H at 2 bohr from a hard wall, m = 1: a lower bound from the local energy, built term by term

An electron is kept in z > 0 by a hard wall, and is at distance b from a nucleus B of charge 1, fixed on the z axis at z = 2. Its distance from B's mirror image A is a. E is the lowest level with angular momentum 1 about the z axis. In atomic units
  H = −∇²/2 + V, with V = −1/b.
A large variational calculation gives E ≈ −0.084642 (computed), and the continuum for this symmetry starts at 0. The task is to prove a lower bound without a basis set.

The configurations are 0 ≤ a − b ≤ 4 ≤ a + b. Let c = (a² + b² − 16)/(2ab), the cosine of the angle between the directions to A and B. The lowest state is unique and has no nodes beyond those that its symmetry forces, so it is χ times a function of a and b, where χ = x + iy. As ∇²χ = 0, ∇²(χf) = χΔf, where Δf = ∇²f + 2∇χ·∇f/χ. Then
  |∇a|² = 1, |∇b|² = 1, ∇a·∇b = c, Δa = 4/a, Δb = 4/b.

The local energy of φ = χ exp(−S) is
  W = Hφ/φ = V + ΔS/2 − |∇S|²/2.
For any state ψ of this form, integration by parts gives ⟨ψ|H − W|ψ⟩ = ∫|∇ψ − ψ∇φ/φ|²/2 ≥ 0, so E ≥ inf W (Barta's inequality). Here S must be finite inside the region. It may have cusps, but no kink across a surface, which would add a delta function to W. W is concave in the coefficients of S, so optimizing them is a convex problem with one constraint for each configuration, and only a few constraints are active. Adding a multiple of f to S changes W at the rate Δf/2 − ∇S·∇f. It can raise the best bound by at most its coefficient times the sum of these rates, weighted by the active constraints' Lagrange multipliers. Limits are for ε → 0⁺. Where W diverges, the constraint is that its leading coefficient is not negative, and the rates are those of that coefficient. The rates use the printed coefficients. Multipliers and optimized values are only computed. The multipliers add up to 1, apart from those where W diverges, and negligible ones are left out. “Proved” means that W ≥ the bound, with its denominators cleared, was verified rigorously for all configurations by Bernstein subdivision. Proved bounds are rounded down, and the gaps and their percentages come from the bounds and E as printed.

Start with S = αb + βa + γ ln(a² − b²), for which
  W = 2β/a + (2α − 1)/b − 2γa²/(a² − b²)² − 2γb²/(a² − b²)² + 4γabc/(a² − b²)² − (β + 2γa/(a² − b²))²/2 − (α − 2γb/(a² − b²))²/2 − c(α − 2γb/(a² − b²))(β + 2γa/(a² − b²)).
With γ = −0.03, β = −0.01 and α = 0.51, E ≥ −0.125 is proved, which leaves a gap of 0.040 to the computed E.
At the optimum, the active constraints are:
  (1) a = 1/ε + 4, b = 1/ε (far away, on the axis): W → −α²/2 − αβ − β²/2, multiplier 0.72
  (2) a = 2.9, b = 1.1 (between A and B): multiplier 0.28
Constraint (2) lies on a = 2 + 0.5ℓ, b = 2 − 0.5ℓ for some ℓ, where
  W = −γ(4 + ℓ)²/(32ℓ²) − γ(16 − ℓ²)/(16ℓ²) − γ(4 − ℓ)²/(32ℓ²) + 4β/(4 + ℓ) + 2(2α − 1)/(4 − ℓ) − (0.25γ(4 + ℓ)/ℓ + 0.25γ(4 − ℓ)/ℓ − α + β)²/2.

Each new term comes from a scan of simple ones, with constants sized from the variational wave function. Every candidate in turn is added, with all the coefficients roughly optimized, and one is picked by how much of the gap it closes, with a penalty for a long Δf. The other candidates shown are sampled afterwards, favouring those that gain, but leaving out any that beat it or nearly tie. Pairs of the candidates shown are tried too, though some may be skipped. A pair is kept only if it looks clearly better than those tried that include the term picked and have no tiny coefficient. The search also tries dropping a term that it added earlier, or changing any constant in it. These tries are reported only when they are adopted.

Round 1. About 70 candidates are tried for a term δf, including these:
  f = a²/(30 + a²), Δf = 60(150 + a²)/(30 + a²)³.
  f = 1/(a² + b²), Δf = −4(32 + a² + b²)/(a² + b²)³.
  f = ln(20 + (a − b)²), Δf = 8(a − b)/(a(20 + (a − b)²)) − 8(a − b)/(b(20 + (a − b)²)) + 4(1 − c)/(20 + (a − b)²) + 8(a − b)²(c − 1)/(20 + (a − b)²)².
  f = ln(30 + a²), Δf = 10/(30 + a²) − 4a²/(30 + a²)².
  f = ln(a + b), Δf = 4/(a(a + b)) + 4/(b(a + b)) − 2(1 + c)/(a + b)².
  f = 1/(a + b), Δf = −4/(a(a + b)²) − 4/(b(a + b)²) + 4(1 + c)/(a + b)³.
With all the coefficients optimized again:
  f | rates at (1), (2) | weighted sum | best δ | bound
  a²/(30 + a²) | 0, 0.15 | 0.042 | 1.4 | −0.107
  1/(a² + b²) | 0, −0.12 | −0.034 | −3.5 | −0.107
  ln(20 + (a − b)²) | 0, 0.12 | 0.034 | 1.1 | −0.105
  ln(30 + a²) | 0, 0.20 | 0.056 | 0.71 | −0.120
  ln(a + b) | 0, 0.63 | 0.18 | 0.60 | −0.089
  1/(a + b) | 0, −0.16 | −0.045 | −4.1 | −0.094
Keep ln(a + b), so that S = αb + βa + γ ln(a² − b²) + δ ln(a + b).
With δ = 0.6, γ = −0.82, β = 0.055 and α = 0.35, E ≥ −0.0887 is proved, which leaves a gap of 0.0041.
At the optimum, the active constraints are:
  (1) a = 7.3, b = 5.9: multiplier 0.69
  (2) a = 8.6, b = 4.6 (on the axis): multiplier 0.31
  (3) a = 4 + ε, b = ε (at B): εW → 2α + δ/2 − 1, multiplier 0.032
Constraint (2) lies on a = 4 + b, where
  W = (2α − 1)/b − 2γ(4 + b)²/(16 + 8b)² + 4γb(4 + b)/(16 + 8b)² − 2γb²/(16 + 8b)² + 2δ/(b(4 + 2b)) + 2δ/((4 + 2b)(4 + b)) − 2δ/(4 + 2b)² + 2β/(4 + b) − (α + β + 2γ(4 + b)/(16 + 8b) − 2γb/(16 + 8b) + 2δ/(4 + 2b))²/2.

Round 2. About 70 candidates are tried for a term ηf, including these:
  f = ln(6 + a − b), Δf = 4/(a(6 + a − b)) − 4/(b(6 + a − b)) + 2(c − 1)/(6 + a − b)².
  f = ab/(20 + a + b), Δf = 4a/(b(20 + a + b)) + 4b/(a(20 + a + b)) + 2c/(20 + a + b) − 2a(3 + c)/(20 + a + b)² − 2b(3 + c)/(20 + a + b)² + 4ab(1 + c)/(20 + a + b)³.
  f = (a − b)³, Δf = −12a²/b + 48a + 12b²/a − 48b − 12ac + 12bc.
  f = b/a, Δf = 4/(ab) − 2b/a³ − 2c/a².
  f = ln(20 + b²), Δf = 10/(20 + b²) − 4b²/(20 + b²)².
The rates are left out, because not all their weighted sums are reliable.
With all the coefficients optimized again:
  f | best η | bound
  ln(6 + a − b) | 1.4 | −0.0857
  ab/(20 + a + b) | 0.16 | −0.0875
  (a − b)³ | −0.00084 | −0.0864
  b/a | no gain (meaning under about 1% of what is left to gain)
  ln(20 + b²) | no gain
Keep ln(6 + a − b), so that S = αb + βa + γ ln(a² − b²) + δ ln(a + b) + η ln(6 + a − b).
With η = 1.4, δ = 0.74, γ = −0.984, β = −0.0619 and α = 0.45647, E ≥ −0.08569 is proved, which leaves a gap of 0.0010.
At the optimum, the active constraints are:
  (1) a = 8.1, b = 5.3: multiplier 0.84
  (2) a = 7.1, b = 6.3: multiplier 0.14
  (3) a = 3.4, b = 0.6 (between A and B): multiplier 0.02

Round 3. About 60 candidates are tried for a term ζf, including these:
  f = ln(a² + b²), Δf = 4(16 + 3a² + 3b²)/(a² + b²)².
  f = 1/(10 + a² − b²), Δf = 128/(10 + a² − b²)³.
  f = 1/(a + b).
One more from the sample is left out, because its weighted sum of rates is unreliable.
With all the coefficients optimized again:
  f | rates at (1), (2), (3) | weighted sum | best ζ | bound
  ln(a² + b²) | −0.0273, −0.0229, 1.15 | −0.0031 | no gain
  1/(10 + a² − b²) | 0.00093, −0.0053, −0.0094 | −0.00015 | −0.24 | −0.08564
  1/(a + b) | 0.0019, 0.0018, −0.25 | −0.0032 | −0.56 | −0.08484
Keep 1/(a + b), so that S = αb + βa + γ ln(a² − b²) + δ ln(a + b) + η ln(6 + a − b) + ζ/(a + b).
With ζ = −0.56, η = 1.4, δ = 0.583, γ = −0.984, β = −0.054 and α = 0.4642, E ≥ −0.084841 is proved, which leaves a gap of 0.00020.
At the optimum, the active constraints are:
  (1) a = 9.4, b = 6.6: multiplier 0.5992
  (2) a = 8.5, b = 7.7: multiplier 0.2
  (3) a = 5, b = 2.2: multiplier 0.2
  (4) a = 4.4, b = 3.6: multiplier 0.0008

Round 4. Try other constants in the term ln(6 + a − b), written as ln(4 + k + a − b):
  k = 0.3: −0.084743
  k = 1: −0.084789
Keep k = 0.3, so that S = αb + βa + γ ln(a² − b²) + δ ln(a + b) + η ln(4.3 + a − b) + ζ/(a + b).
With ζ = −0.56, η = 0.95, δ = 0.592, γ = −0.9944, β = −0.0255 and α = 0.43551, E ≥ −0.084746 is proved, which leaves a gap of 0.00010.
At the optimum, the active constraints are:
  (1) a = 9.4, b = 6.6: multiplier 0.786
  (2) a = 5, b = 2.2: multiplier 0.17
  (3) a = 3.9, b = 3.1: multiplier 0.04
  (4) a = 8.4, b = 7.6: multiplier 0.004

Round 5. About 55 candidates are tried for a term κf, including these:
  f = a², Δf = 10. It makes ε²W → −2κ² at a = 1/ε + 4, b = 1/ε, so κ = 0.
  f = ln(6 − a + b), Δf = −4/(a(6 − a + b)) + 4/(b(6 − a + b)) + 2(c − 1)/(6 − a + b)².
  f = ln(20 + b²).
  f = ln(a), Δf = 3/a².
  f = (a − b)²/(20 + (a − b)²), Δf = 40(320 − 148a² + 296ab − 148b² − a⁴ + 4a³b − 6a²b² + 4ab³ − b⁴)/(ab(20 + a² − 2ab + b²)³).
  f = b/a.
The rates are left out, because not all their weighted sums are reliable.
With all the coefficients optimized again:
  f | best κ | bound
  ln(6 − a + b) | −0.0068 | −0.084712
  ln(20 + b²) | −0.0053 | −0.084734
  ln(a) | no gain
  (a − b)²/(20 + (a − b)²) | −0.023 | −0.084682
  b/a | no gain
Keep (a − b)²/(20 + (a − b)²), so that S = αb + βa + γ ln(a² − b²) + δ ln(a + b) + η ln(4.3 + a − b) + ζ/(a + b) + κ(a − b)²/(20 + (a − b)²).
With κ = −0.023, ζ = −0.56, η = 0.963, δ = 0.596, γ = −0.99868, β = −0.02278 and α = 0.432525, E ≥ −0.084684 is proved, which leaves a gap of 0.000042.
At the optimum, the active constraints are:
  (1) a = 9.1, b = 7: multiplier 0.41
  (2) a = 9.7, b = 6.3: multiplier 0.34
  (3) a = 4.6, b = 2.5: multiplier 0.12
  (4) a = 5.3, b = 1.9: multiplier 0.08
  (5) a = 8.3, b = 7.8: multiplier 0.05

Round 6. About 50 candidates are tried for a term νf, including these:
  f = ln(50 + ab), Δf = 4a/(b(50 + ab)) + 4b/(a(50 + ab)) + 2c/(50 + ab) − a²/(50 + ab)² − b²/(50 + ab)² − 2abc/(50 + ab)².
  f = ln(10 + a² − b²), Δf = −64/(10 + a² − b²)².
  f = (a − b)⁵, Δf = 20(a − b)⁴/a − 20(a − b)⁴/b + 40(1 − c)(a − b)³.
  f = a²/(100 + a²), Δf = 10/(100 + a²) − 18a²/(100 + a²)² + 8a⁴/(100 + a²)³.
The rates are left out, because not all their weighted sums are reliable.
With all the coefficients optimized again:
  f | best ν | bound
  ln(50 + ab) | −0.011 | −0.084676
  ln(10 + a² − b²) | no gain
  (a − b)⁵ | no gain
  a²/(100 + a²) | −0.020 | −0.084678
Keep ln(50 + ab), so that S = αb + βa + γ ln(a² − b²) + δ ln(a + b) + η ln(4.3 + a − b) + ζ/(a + b) + κ(a − b)²/(20 + (a − b)²) + ν ln(50 + ab).
With ν = −0.011, κ = −0.022, ζ = −0.54, η = 0.97, δ = 0.5972, γ = −0.99885, β = −0.02327 and α = 0.43469, E ≥ −0.084677 is proved, which leaves a gap of 0.000035.
At the optimum, the active constraints are:
  (1) a = 8.6, b = 6.7: multiplier 0.791
  (2) a = 5.1, b = 1.8: multiplier 0.14
  (3) a = 8.47, b = 8: multiplier 0.04
  (4) a = 30.5, b = 30: multiplier 0.02
  (5) a = 4.7, b = 2.4: multiplier 0.009

Round 7. About 45 candidates are tried for a term τf, including these:
  f = ln(100 + a² − b²), Δf = −64/(100 + a² − b²)².
  f = a²/(30 + a²).
  f = a/(a + b), Δf = 4/(a(a + b)) − 2(3 + c)/(a + b)² − 4a/(b(a + b)²) + 4a(1 + c)/(a + b)³.
  f = ln(50 + a² + b²), Δf = 4(266 + 3a² + 3b²)/(50 + a² + b²)².
  f = ab, Δf = 4a/b + 4b/a + 2c. It makes ε²W → −2τ² at a = 1/ε + 4, b = 1/ε, so τ = 0.
With all the coefficients optimized again:
  f | rates at (1), (2), (3), (4), (5) | weighted sum | best τ | bound
  ln(100 + a² − b²) | 0.0033, −0.0040, 0.071, 0.011, 0.018 | 0.0053 | 0.0030 | −0.084670
  a²/(30 + a²) | −0.0073, 0.015, 0.0017, −0.00071, 0.037 | −0.0033 | −0.0061 | −0.084666
  a/(a + b) | 0.0037, −0.052, 0.015, 0.00033, −0.0018 | −0.0038 | −0.0036 | −0.084669
  ln(50 + a² + b²) | −0.017, 0.075, −0.021, −0.022, 0.086 | −0.0035 | −0.0047 | −0.084662
Keep ln(50 + a² + b²), so that S = αb + βa + γ ln(a² − b²) + δ ln(a + b) + η ln(4.3 + a − b) + ζ/(a + b) + κ(a − b)²/(20 + (a − b)²) + ν ln(50 + ab) + τ ln(50 + a² + b²).
With τ = −0.0047, ν = −0.0094, κ = −0.023, ζ = −0.504, η = 0.965, δ = 0.6041, γ = −0.9988, β = −0.02224 and α = 0.433626, E ≥ −0.0846622 is proved, which leaves a gap of 0.000020.

In all, S = 0.433626b − 0.02224a − 0.9988 ln(a² − b²) + 0.6041 ln(a + b) + 0.965 ln(4.3 + a − b) − 0.504/(a + b) − 0.023(a − b)²/(20 + (a − b)²) − 0.0094 ln(50 + ab) − 0.0047 ln(50 + a² + b²)
gives E ≥ −0.0846622. The gap is 0.050% of the first one, and 0.024% of the binding energy. Optimized, all the terms give −0.084662, and leaving out one that was added earlier would give:
  without ln(a + b): −0.08602
  without ln(4.3 + a − b): −0.08653
  without 1/(a + b): −0.08518
  without (a − b)²/(20 + (a − b)²): −0.084721
  without ln(50 + ab): −0.084682